The lowest band of a two-dimensional electron in a reversing magnetic field

H = −∂²/∂x² + (−i∂/∂y − A(x))² + V(x) acts in the continuum plane. The field B = A′ is −1 for x < 0, 0 for 0 < x < 0.5 and 1 for x > 0.5, and A(0) = 0. V is −0.5 for 0 < x < 0.5, and otherwise 0. Enclose E, the bottom of the spectrum.

Bounds are rounded outwards (lower ones down, upper ones up), and the least values of G and the parabolas' minima are rounded down. Gaps come from the printed numbers.

Here A = −x, 0 and x − 0.5 in turn. For ψ = e^(iky)f(x), the potential for f is (A − k)² + V, with lowest level E(k). The commutator of the two velocities gives H ≥ B + V ≥ −1. Dropping the field altogether gives −0.016.

From above, take f = 25 − 4x² on −2.5 < x < 2.5, and 0 elsewhere.
x | ∫f² | ∫f′² | ∫Af² | ∫A²f²
−2.5 to 0 | 2500/3 | 1000/3 | 15625/24 | 15625/21
0 to 0.5 | 4564/15 | 8/3 | 0 | 0
0.5 to 2.5 | 7936/15 | 992/3 | 4672/15 | 28928/105
The best k is ⟨A⟩ ≈ 0.5775, with energy 0.4000 + 0.6117 − 0.3335 − 0.0913 (the last from V), so E ≤ 0.587.

At k = 0.5, for any continuous F, expanding ∫(f′ + Ff)² ≥ 0 bounds E(k) by the least of G = F′ − F² + (A − 0.5)² + V.
x | F | G | least
below −1.5 | 0.15 + 0.9x | 1.1275 + 0.73x + 0.19x² | 0.426
−1.5 to −1.25 | 0.06 + 0.84x | 1.0864 + 0.8992x + 0.2944x² | 0.400
−1.25 to −1 | 0.01 + 0.8x | 1.0499 + 0.984x + 0.36x² | 0.382
−1 to −0.75 | −0.03 + 0.76x | 1.0091 + 1.0456x + 0.4224x² | 0.385
−0.75 to −0.5 | −0.09 + 0.68x | 0.9219 + 1.1224x + 0.5376x² | 0.382
−0.5 to −0.25 | −0.15 + 0.56x | 0.7875 + 1.168x + 0.6864x² | 0.375
−0.25 to 0 | −0.19 + 0.4x | 0.6139 + 1.152x + 0.84x² | 0.378
0 to 0.25 | −0.19 + 0.68x | 0.3939 + 0.2584x − 0.4624x² | 0.393
0.25 to 0.5 | −0.18 + 0.64x | 0.3576 + 0.2304x − 0.4096x² | 0.370
0.5 to 0.75 | −0.06 + 0.4x | 1.3964 − 1.952x + 0.84x² | 0.404
0.75 to 1 | −0.15 + 0.52x | 1.4975 − 1.844x + 0.7296x² | 0.383
1 to 1.25 | −0.23 + 0.6x | 1.5471 − 1.724x + 0.64x² | 0.392
1.25 to 1.5 | −0.23 + 0.6x | 1.5471 − 1.724x + 0.64x² | 0.386
1.5 to 1.75 | −0.23 + 0.6x | 1.5471 − 1.724x + 0.64x² | 0.401
1.75 to 2 | −0.02 + 0.48x | 1.4796 − 1.9808x + 0.7696x² | 0.370
above 2 | −1.06 + x | 0.8764 + 0.12x | 1.116
So E(0.5) ≥ 0.370, against an uncertified estimate of 0.458.

Outside −2.5 ≤ k ≤ 2.5, |A − k| ≥ 2.5 for 0 ≤ x ≤ 0.5. Any zero of A − k then has 2.5 magnetic lengths of uniform field on each side. Cut out with Neumann ends, that oscillator starts above 0.98|B|, and the potential is higher everywhere else, so E(k) ≥ 0.98. In between, E(k) − k² is a minimum of functions linear in k, so it's concave and lies above its chords. Fine step potentials bound E(k) at each node:
k | E(k) ≥ | parabola below E back to the last node (rounded) | its minimum
−2.5 | 8.139 | – | –
0.3 | 0.482 | k² − 0.5346k + 0.5524 | 0.480 at 0.27
0.48 | 0.458 | k² − 0.9133k + 0.6660 | 0.457 at 0.46
0.6 | 0.466 | k² − 1.0133k + 0.7140 | 0.457 at 0.51
1 | 0.602 | k² − 1.2600k + 0.8620 | 0.465 at 0.63
1.6 | 0.892 | k² − 2.1167k + 1.7187 | 0.598 at 1.06
2.5 | 0.997 | k² − 3.9833k + 4.7053 | 0.738 at 1.99
The weakest stretch, 0.48 to 0.6, gives E ≥ 0.457.

Finite elements at k = 0.489 give E ≤ 0.458211. Adding nodes where the bound is weakest, with each E(k) bounded to five places:
nodes | weakest k | lower | gap/max abs(B) | seconds
2 | 0.71 | −2.2 | 2.7 | 0.7
4 | 1.62 | 0.22 | 0.24 | 1
7 | 0.51 | 0.45747 | 7.4e-4 | 2
10 | 0.49 | 0.458159 | 5.2e-5 | 3
With 10 nodes, the parabolas stay above the unrounded upper bound outside [0.48, 0.51], so any minimizing k lies there.

At k = 0.489, ⟨x⟩ ≈ 0.25, ⟨(A − k)²⟩ ≈ 0.244 and E″ ≈ 1.3, and the regions hold 0.39126, 0.21748 and 0.39126 of the state (uncertified). The band dips at least 0.541 below the bulk Landau level 1.